A lower bound worked in full for HBeSeH, (4e, 4o)

The model geometry is planar Cs, with these bond lengths in Å: Be–Se 2.04; Be–H1 1.33; Se–H2 1.47. Angles: Se–Be–H1 180°, H2–Se–Be 90°. H is the Coulomb Hamiltonian of 4 electrons in the 4 natural orbitals of a ¹A′ CASSCF/cc-pVDZ solution, with 18 inner orbitals (14 a′, 4 a″) kept full.

Orbitals (Cs labels; main atomic weights; outer means beyond the valence shells):
1 (a″): Se 4pπ
2 (a′): σ(Be–Se); Se 4p 82%
3 (a′), 4 (a″): partly outer

With E_pq = Σ_σ a†_pσ a_qσ, and leaving out the constant energy of the nuclei and inner orbitals, H = Σ h_pq E_pq + ½ Σ (pq|rs)(E_pq E_rs − δ_qr E_ps). The integrals below, rounded to whole millihartrees (mEh), define this finite model, whose lower bounds say nothing about the continuum. Those not related to them by permutation symmetry are zero.
h₁₁ = −1450, h₂₂ = −1542, h₃₃ = −981, h₄₄ = −935, h₁₄ = −74, h₂₃ = 61
(11|11) = 397, (22|22) = 416, (33|33) = 414, (44|44) = 381, (11|22) = 360, (11|33) = 362, (11|44) = 364, (22|33) = 405, (22|44) = 378, (33|44) = 371
(12|12) = 25, (13|13) = 31, (14|14) = 68, (23|23) = 96, (24|24) = 62, (34|34) = 18
(11|14) = 28, (11|23) = −15, (12|13) = 4, (12|24) = 9, (12|34) = −11, (13|24) = 13, (13|34) = 1, (14|22) = 27, (14|23) = −55, (14|33) = 17, (14|44) = 18, (22|23) = −27, (23|33) = −15, (23|44) = −7, (24|34) = 3

Enclose its lowest singlet energy E by a trial state and a certificate short enough to check.

Energy bounds are rounded outwards (lower ones down, upper ones up), and floors on eigenvalues and the certificate's constant are rounded down. Gaps come from the printed energies.

The determinant Φ with occupations |2200⟩ has E₀ = 2h₁₁ + 2h₂₂ + (11|11) + (22|22) + 4(11|22) − 2(12|12) = −3781. These orthogonal functions have its spin:
E₃₂E₄₁Φ, with squared norm 4 and coupling to Φ −2(13|24) + 4(14|23) = −246
E₃₂²Φ/2, with coupling to Φ (23|23) = 96, lies −2h₂₂ + 2h₃₃ − (22|22) + (33|33) − 4(11|22) + 4(11|33) + 2(12|12) − 2(13|13) = 1116 above it
E₄₁²Φ/2, with coupling to Φ (14|14) = 68
E₄₂²Φ/2, with coupling to Φ (24|24) = 62
E₃₁²Φ/2, with coupling to Φ (13|13) = 31
On Φ and these, H − E₀ has the lower triangle [0; −246, 4836; 96, −198, 1116; 68, −198, 0, 1012; 62, −4, 18, 25, 1109; 31, −4, 25, 18, 0, 993]. The coefficients 1, 0.04, −0.07, −0.06, −0.05, −0.03 give E ≤ −3781 − 26.294/1.0183 ≤ −3806.82. Full CI, which is numerically exact, gives E ≤ −3807.430, so the correlation energy E₀ − E is 26.430 mEh.

On 4 electrons, H is a sum over pairs of K = (h + h′)/3 + v, where h and h′ act on the pair's two electrons and v is their repulsion. A singlet has on average 3 singlet and 3 triplet pairs. Each costs at least K's lowest eigenvalue for its spin (the D condition). The normalized pair 11 has 2×(−1450)/3 + 397 = −569.7, and 12 has (−1450 − 1542)/3 + 360 ± 25. Here are K's blocks, as rounded lower triangles, each with a floor on its eigenvalues that was proved by exact elimination.
Singlet 11, 14, 22, 23, 33, 44: [−569.7; 4.7, −363.0; 25.0, 12.7, −612.0; 5.7, 2.0, −9.4, −340.0; 31.0, 1.4, 96.0, 7.5, −240.0; 68.0, −9.4, 62.0, 4.2, 18.0, −242.3] ≥ −645.2
Singlet 12, 13, 24, 34: [−612.3; 9.3, −417.3; 11.3, −66.0, −385.7; −42.0, −6.7, 16.3, −249.7] ≥ −618.7
Triplet 12, 13, 24, 34: [−662.3; 1.3, −479.3; 6.7, 44.0, −509.7; 68.0, 8.7, 10.3, −285.7] ≥ −674.4
Triplet 14, 23: [−499.0; −24.0, −532.0] ≥ −544.7
So E ≥ −3×645.2 − 3×674.4 = −3958.8, a gap of 573% of the correlation energy.

Holes give the Q condition. The full shell has the Fock elements F₁₁ = −1450 + 397 + 2×360 − 25 + 2×362 − 31 + 2×364 − 68 = 995, F₂₂ = −1542 + 416 + 2×360 − 25 + 2×405 − 96 + 2×378 − 62 = 977, F₃₃ = −981 + 414 + 2×362 − 31 + 2×405 − 96 + 2×371 − 18 = 1564, F₄₄ = −935 + 381 + 2×364 − 68 + 2×378 − 62 + 2×371 − 18 = 1524, F₁₄ = 50 and F₂₃ = −32, and the energy tr(h + F) = 152. Its 4 holes have −F for h and the same repulsion, and form 3 singlet and 3 triplet pairs.
Singlet 11, 14, 22, 23, 33, 44: [−266.3; 16.0, −407.7; 25.0, 12.7, −235.3; 5.7, 2.0, −23.1, −346.0; 31.0, 1.4, 96.0, −6.1, −628.7; 68.0, 1.9, 62.0, 4.2, 18.0, −635.0] ≥ −655.1
Singlet 12, 13, 24, 34: [−272.3; −0.3, −460.0; 19.3, −66.0, −393.7; −42.0, 1.3, 6.7, −640.3] ≥ −645.5
Triplet 12, 13, 24, 34: [−322.3; −8.3, −522.0; −1.3, 44.0, −517.7; 68.0, 0.7, 0.7, −676.3] ≥ −689.0
Triplet 14, 23: [−543.7; −24.0, −538.0] ≥ −565.1
So E ≥ 152 − 3×655.1 − 3×689.0 = −3880.3, a gap of 276%.

Subtracting squares first does better. Let γ_pq = ⟨E_pq⟩ and Γ_pq,rs = Σ_στ ⟨a†_pσ a†_qτ a_sτ a_rσ⟩ = Γ_qp,sr = Γ_rs,pq in a real state, so that ⟨H⟩ = Σ h_pq γ_pq + ½ Σ (pr|qs) Γ_pq,rs. ‖B‖² is ⟨B†B⟩ summed over any spin components, P†_pq = a†_p↑a†_q↓ + a†_q↑a†_p↓ (one term if p = q), and σ_pq = a†_p σ a_q with Pauli's matrices.
s₁ = ‖E₂₃ − 0.87E₁₄ + 0.17E₃₂ − 0.14E₄₁‖² = 0.0196γ₁₁ + 0.0289γ₂₂ + γ₃₃ + 0.7569γ₄₄ + 0.7765Γ₁₄,₄₁ + 1.0289Γ₂₃,₃₂ + 0.2436Γ₁₁,₄₄ − 0.5758Γ₁₂,₄₃ − 1.7876Γ₁₃,₄₂ + 0.34Γ₂₂,₃₃
s₂ = ‖E₂₄ + 0.86E₁₃ + 0.12E₄₂ + 0.06E₃₁‖² = 0.0036γ₁₁ + 0.0144γ₂₂ + 0.7396γ₃₃ + γ₄₄ + 0.7432Γ₁₃,₃₁ + 1.0144Γ₂₄,₄₂ + 0.1032Γ₁₁,₃₃ + 0.3264Γ₁₂,₃₄ + 1.7344Γ₁₄,₃₂ + 0.24Γ₂₂,₄₄
s₃ = ‖P†₂₃ − 0.89P†₁₄ − 0.39P†₂₂‖² = 3.7363 − 0.7921γ₁₁ − 1.1521γ₂₂ − γ₃₃ − 0.7921γ₄₄ + 0.78γ₂₃ + 0.7921Γ₁₄,₁₄ + 0.7921Γ₁₄,₄₁ + 0.07605Γ₂₂,₂₂ + Γ₂₃,₂₃ + Γ₂₃,₃₂ + 0.6942Γ₁₄,₂₂ − 1.78Γ₁₄,₂₃ − 1.78Γ₁₄,₃₂ − 0.78Γ₂₂,₂₃
s₄ = ‖P†₂₂ + 0.92P†₁₁ + 0.12P†₄₄ + 0.1P†₃₃‖² = 1.8708 − 0.8464γ₁₁ − γ₂₂ − 0.01γ₃₃ − 0.0144γ₄₄ + 0.4232Γ₁₁,₁₁ + 0.5Γ₂₂,₂₂ + 0.005Γ₃₃,₃₃ + 0.0072Γ₄₄,₄₄ + 0.92Γ₁₁,₂₂ + 0.092Γ₁₁,₃₃ + 0.1104Γ₁₁,₄₄ + 0.1Γ₂₂,₃₃ + 0.12Γ₂₂,₄₄ + 0.012Γ₃₃,₄₄
s₅ = ‖E₂₁ − 0.86E₃₄ − 0.57E₁₂ + 0.49E₄₃‖² = γ₁₁ + 0.3249γ₂₂ + 0.2401γ₃₃ + 0.7396γ₄₄ + 1.3249Γ₁₂,₂₁ + 0.9797Γ₃₄,₄₃ − 1.14Γ₁₁,₂₂ − 2.2786Γ₁₃,₂₄ + 1.9604Γ₁₄,₂₃ − 0.8428Γ₃₃,₄₄
s₆ = ‖σ₁₃ + 0.92σ₂₄ − 0.13σ₂₁‖² = 0.0507γ₁₁ + 3γ₃₃ + 2.5392γ₄₄ − 0.7176γ₁₄ − 0.0338Γ₁₂,₁₂ − 0.0169Γ₁₂,₂₁ − 2Γ₁₃,₁₃ − Γ₁₃,₃₁ − 1.6928Γ₂₄,₂₄ − 0.8464Γ₂₄,₄₂ + 0.78Γ₁₁,₂₃ + 0.2392Γ₁₂,₂₄ + 0.4784Γ₁₂,₄₂ − 3.68Γ₁₄,₂₃ − 1.84Γ₁₄,₃₂
s₇ = ‖P†₁₁ + 0.42P†₁₄‖² = 1.3528 − 1.1764γ₁₁ − 0.1764γ₄₄ − 0.84γ₁₄ + 0.5Γ₁₁,₁₁ + 0.1764Γ₁₄,₁₄ + 0.1764Γ₁₄,₄₁ + 0.84Γ₁₁,₁₄
s₈ = ‖E₁₃ − 0.65E₂₁ − 0.47E₂₄ + 0.27E₁₂‖² = 0.4225γ₁₁ + 0.0729γ₂₂ + γ₃₃ + 0.2209γ₄₄ + 0.611γ₁₄ + 0.54γ₂₃ + 0.4954Γ₁₂,₂₁ + Γ₁₃,₃₁ + 0.2209Γ₂₄,₄₂ − 0.351Γ₁₁,₂₂ − 1.3Γ₁₁,₂₃ + 0.611Γ₁₂,₂₄ + 0.54Γ₁₂,₃₁ − 0.2538Γ₁₄,₂₂ − 0.94Γ₁₄,₃₂
s₉ = ‖E₁₄ + 0.87E₂₃ − 0.06E₄₁ − 0.04E₃₂‖² = 0.0036γ₁₁ + 0.0016γ₂₂ + 0.7569γ₃₃ + γ₄₄ + 1.0036Γ₁₄,₄₁ + 0.7585Γ₂₃,₃₂ − 0.12Γ₁₁,₄₄ − 0.1844Γ₁₂,₄₃ + 1.7448Γ₁₃,₄₂ − 0.0696Γ₂₂,₃₃

In ⟨H⟩ − 177.4s₁ − 94s₂ − 32s₃ − 147s₄ − 93s₅ − 38.3s₆ − 22.1s₇ − 17s₈ − 9s₉, these coefficients change:
constant: −3.7363×32 − 1.8708×147 − 1.3528×22.1 ≥ −424.47
γ₁₁: −1450 − 0.0196×177.4 − 0.0036×94 + 0.7921×32 + 0.8464×147 − 93 − 0.0507×38.3 + 1.1764×22.1 − 0.4225×17 − 0.0036×9 ≈ −1380.21
γ₂₂: −1542 − 0.0289×177.4 − 0.0144×94 + 1.1521×32 + 147 − 0.3249×93 − 0.0729×17 − 0.0016×9 ≈ −1396.08
γ₃₃: −981 − 177.4 − 0.7396×94 + 32 + 0.01×147 − 0.2401×93 − 3×38.3 − 17 − 0.7569×9 ≈ −1355.49
γ₄₄: −935 − 0.7569×177.4 − 94 + 0.7921×32 + 0.0144×147 − 0.7396×93 − 2.5392×38.3 + 0.1764×22.1 − 0.2209×17 − 9 ≈ −1310.7
γ₁₄: −148 + 0.7176×38.3 + 0.84×22.1 − 0.611×17 ≈ −112.34
γ₂₃: 122 − 0.78×32 − 0.54×17 = 87.86
Γ₁₁,₁₁: 198.5 − 0.4232×147 − 0.5×22.1 ≈ 125.24
Γ₁₂,₁₂: 360 + 0.0338×38.3 ≈ 361.29
Γ₁₂,₂₁: 25 − 1.3249×93 + 0.0169×38.3 − 0.4954×17 ≈ −105.99
Γ₁₃,₁₃: 362 + 2×38.3 = 438.6
Γ₁₃,₃₁: 31 − 0.7432×94 + 38.3 − 17 ≈ −17.56
Γ₁₄,₁₄: 364 − 0.7921×32 − 0.1764×22.1 ≈ 334.75
Γ₁₄,₄₁: 68 − 0.7765×177.4 − 0.7921×32 − 0.1764×22.1 − 1.0036×9 ≈ −108.03
Γ₂₂,₂₂: 208 − 0.07605×32 − 0.5×147 ≈ 132.07
Γ₂₃,₂₃: 405 − 32 = 373
Γ₂₃,₃₂: 96 − 1.0289×177.4 − 32 − 0.7585×9 ≈ −125.35
Γ₂₄,₂₄: 378 + 1.6928×38.3 ≈ 442.83
Γ₂₄,₄₂: 62 − 1.0144×94 + 0.8464×38.3 − 0.2209×17 ≈ −4.69
Γ₃₃,₃₃: 207 − 0.005×147 ≈ 206.27
Γ₃₄,₄₃: 18 − 0.9797×93 ≈ −73.11
Γ₄₄,₄₄: 190.5 − 0.0072×147 ≈ 189.44
Γ₁₁,₁₄: 56 − 0.84×22.1 ≈ 37.44
Γ₁₁,₂₂: 25 − 0.92×147 + 1.14×93 + 0.351×17 ≈ 1.75
Γ₁₁,₂₃: 8 − 0.78×38.3 + 1.3×17 ≈ 0.23
Γ₁₁,₃₃: 31 − 0.1032×94 − 0.092×147 ≈ 7.78
Γ₁₁,₄₄: 68 − 0.2436×177.4 − 0.1104×147 + 0.12×9 ≈ 9.64
Γ₁₂,₂₄: 18 − 0.2392×38.3 − 0.611×17 ≈ −1.55
Γ₁₂,₃₁: 8 − 0.54×17 = −1.18
Γ₁₂,₃₄: 26 − 0.3264×94 ≈ −4.68
Γ₁₂,₄₂: 54 − 0.4784×38.3 ≈ 35.68
Γ₁₂,₄₃: −110 + 0.5758×177.4 + 0.1844×9 ≈ −6.19
Γ₁₃,₂₄: −22 + 2.2786×93 ≈ 189.91
Γ₁₃,₄₂: −110 + 1.7876×177.4 − 1.7448×9 ≈ 191.42
Γ₁₄,₂₂: 18 − 0.6942×32 + 0.2538×17 ≈ 0.1
Γ₁₄,₂₃: −22 + 1.78×32 − 1.9604×93 + 3.68×38.3 ≈ −6.41
Γ₁₄,₃₂: 26 − 1.7344×94 + 1.78×32 + 1.84×38.3 + 0.94×17 ≈ 6.38
Γ₂₂,₂₃: −54 + 0.78×32 = −29.04
Γ₂₂,₃₃: 96 − 0.34×177.4 − 0.1×147 + 0.0696×9 ≈ 21.61
Γ₂₂,₄₄: 62 − 0.24×94 − 0.12×147 = 21.8
Γ₃₃,₄₄: 18 − 0.012×147 + 0.8428×93 ≈ 94.62
Sharing each, unrounded, among its equal moments gives new integrals, and a new K.
Singlet 11, 14, 22, 23, 33, 44: [−669.66; −0.01, −670.24; 1.75, 0.07, −666.59; 0.16, −0.02, 0.17, −669.55; 7.78, 1.41, 21.61, −0.50, −491.13; 9.64, −1.02, 21.80, 4.24, 94.62, −494.92] ≥ −670.53
Singlet 12, 13, 24, 34: [−670.13; −0.95, −490.86; −1.66, 190.66, −464.12; −5.44, −0.72, 10.64, −590.84] ≥ −670.52
Triplet 12, 13, 24, 34: [−458.14; 0.23, −455.74; 0.11, −0.75, −454.74; 0.76, 2.72, 4.64, −444.62] ≥ −458.21
Triplet 14, 23: [−454.19; −6.40, −418.84] ≥ −455.32
So E ≥ −424.47 − 3×670.53 − 3×458.21 = −3810.69, a gap of 12%, and with the short trial state −3810.69 ≤ E ≤ −3806.82.

What each square buys, with the weights optimized afresh each time:
square | E ≥ with those up to it | E ≥ with all but it
s₁ | −3920.4 | −3887.3
s₂ | −3907.3 | −3837.3
s₃ | −3901.3 | −3823.0
s₄ | −3897.1 | −3901.1
s₅ | −3835.7 | −3887.6
s₆ | −3826.6 | −3823.0
s₇ | −3821.0 | −3823.5
s₈ | −3811.5 | −3821.0
s₉ | −3809.9 | −3811.5

A semidefinite program over all squares of aa, a†a† and a†a (DQG) certifies −3808.032 (a gap of 2.3%, in 0.02 s). Adding T1 and T2′, the sums of two squares of cubic operators whose three-electron terms cancel, gives −3807.433 (a gap of 0.011%, in 0.05 s).